Building the Kantorovich potential of three electrons on 10 sites of a square lattice

A finite lattice model has three electrons, at most one per site. The sites are A (2,0), B (0,1), C (1,1), D (2,1), E (3,1), F (1,2), G (2,2), H (3,2), J (2,3), K (2,4):

      A
  B C D E
    F G H
      J
      K

The Coulomb pair energy 120/r is rounded to w = 120, 85, 60, 54, 42, 40, 38, 33, 30 at squared distances r² = 1, 2, 4, 5, 8, 9, 10, 13, 16. The mean occupations are ρ = A 0.3, B 0.25, C 0.4, D 0.45, E 0.3, F 0.4, G 0.2, H 0.1, J 0.15, K 0.45. A plan is a mixture of configurations (lists of occupied sites) with these means, and V is the least mean repulsion of any plan. No quantum state with these occupations has less.

The pair energies are
   B   C   D   E   F   G   H   J   K
A 54  85 120  85  54  60  54  40  30
B    120  60  40  85  54  38  42  33
C        120  60 120  85  54  54  38
D            120  85 120  85  60  40
E                 54  85 120  54  38
F                    120  60  85  54
G                        120 120  60
H                             85  54
J                                120

Given any potential u on the sites, call a configuration's repulsion minus its sum of u its net energy. If c is the lowest of the 120 net energies, averaging gives V ≥ c + Σ u_i ρ_i. Start from the potential of ρ less the one unit of charge nearest the site (its own first), rounded: u = A 110, B 95, C 151, D 163, E 111, F 135, G 154, H 113, J 113, K 78. The lowest is BDJ, with c = 162 − 95 − 163 − 113 = −209, so V ≥ −209 + 371.95 = 162.95.

If every lowest configuration has at most k electrons in a set S, but ρ(S) > k, raising u on S by δ gains δ(ρ(S) − k), until a fuller configuration ties. Each step scans many sets for an S with a large gain. It lists the configurations that are lowest, then one that ties with them soonest and its present net energy.
1. S = ADEFG has ρ = 1.65 but gets 1 from BDJ. DFK has 2 there, at 179 − 163 − 135 − 78 = −197, so δ = 12. Now u = (122, 95, 151, 175, 123, 147, 166, 113, 113, 78), c = −221, V ≥ 170.75.
2. S = ABCHK has ρ = 1.5 but gets 1 from BDJ, DFK. AGK has 2 there, at 150 − 122 − 166 − 78 = −216, so δ = 5. Now u = (127, 100, 156, 175, 123, 147, 166, 118, 113, 83), c = −226, V ≥ 173.25.
3. S = ABCDEF has ρ = 2.1 but gets at most 2 from AGK, BDJ, CEK, DFK. AEF has 3 there, at 193 − 127 − 123 − 147 = −204, so δ = 22. Now u = (149, 122, 178, 197, 145, 169, 166, 118, 113, 83), c = −270, V ≥ 175.45.
4. S = BCDEFGH has ρ = 2.1 but gets 2 from AEF, BDJ, CEK, DFK. CEG has 3 there, at 230 − 178 − 145 − 166 = −259, so δ = 11. Now u = (149, 133, 189, 208, 156, 180, 177, 129, 113, 83), c = −292, V ≥ 176.55.
5. S = ACD has ρ = 1.15 but gets 1 from AEF, BDJ, CEG, CEK, DFK. ACG has 2 there, at 230 − 149 − 189 − 177 = −285, so δ = 7. Now u = (156, 133, 196, 215, 156, 180, 177, 129, 113, 83), c = −299, V ≥ 177.6.
6. S = H has ρ = 0.1 but gets none from ACG, AEF, BDJ, CEG, CEK, DFK. AFH has 1 there, at 168 − 156 − 180 − 129 = −297, so δ = 2. Now u = (156, 133, 196, 215, 156, 180, 177, 131, 113, 83), c = −299, V ≥ 177.8.
7. S = BCF has ρ = 1.05 but gets 1 from ACG, AEF, AFH, BDJ, CEG, CEK, DFK. BDF has 2 there, at 230 − 133 − 215 − 180 = −298, so δ = 1. Now u = (156, 134, 197, 215, 156, 181, 177, 131, 113, 83), c = −300, V ≥ 177.85.
8. S = ABDEGHK has ρ = 2.05 but gets at most 2 from ACG, AEF, AFH, BDF, BDJ, CEF, CEG, CEK, DFK. ABG has 3 there, at 168 − 156 − 134 − 177 = −299, so δ = 1. Now u = (157, 135, 197, 216, 157, 181, 178, 132, 113, 84), c = −302, V ≥ 177.9.

The lowest configurations can now be mixed into ρ, and such a plan attains the bound:
probability | configuration | repulsion | sum of u
0.2 | CEK | 60 + 38 + 38 = 136 | 438
0.2 | DFK | 85 + 40 + 54 = 179 | 481
0.15 | ACG | 85 + 60 + 85 = 230 | 532
0.15 | BDJ | 60 + 42 + 60 = 162 | 464
0.1 | AFH | 54 + 54 + 60 = 168 | 470
0.05 | AEF | 85 + 54 + 54 = 193 | 495
0.05 | BDF | 60 + 85 + 85 = 230 | 532
0.05 | BDK | 60 + 33 + 40 = 133 | 435
0.05 | CEG | 60 + 85 + 85 = 230 | 532
Hence V = 0.2·136 + 0.2·179 + 0.15·230 + 0.15·162 + 0.1·168 + 0.05·193 + 0.05·230 + 0.05·133 + 0.05·230 = 177.9, which is 115.02 below the mean field, Σ_{i<j} w_ij ρ_i ρ_j ≈ 292.92. Relative to that 115.02, the gap was 13% initially, 4.0% after step 2, 1.2% after step 4, 0.087% after step 6 and 0.043% after step 7.

Other starting points would have given:
trial potential | u, rounded | lowest | V ≥ | gap
zero | 0, 0, 0, 0, 0, 0, 0, 0, 0, 0 | BEK | 111 | 58%
the Hartree potential Σ_{j≠i} w_ij ρ_j | 186, 173, 223, 229, 189, 207, 250, 207, 208, 119 | CEJ | 134.25 | 38%
the Fermi–Amaldi potential, 2/3 of Σ_{j≠i} w_ij ρ_j | 124, 115, 149, 152, 126, 138, 167, 138, 139, 79 | CEJ | 144.55 | 29%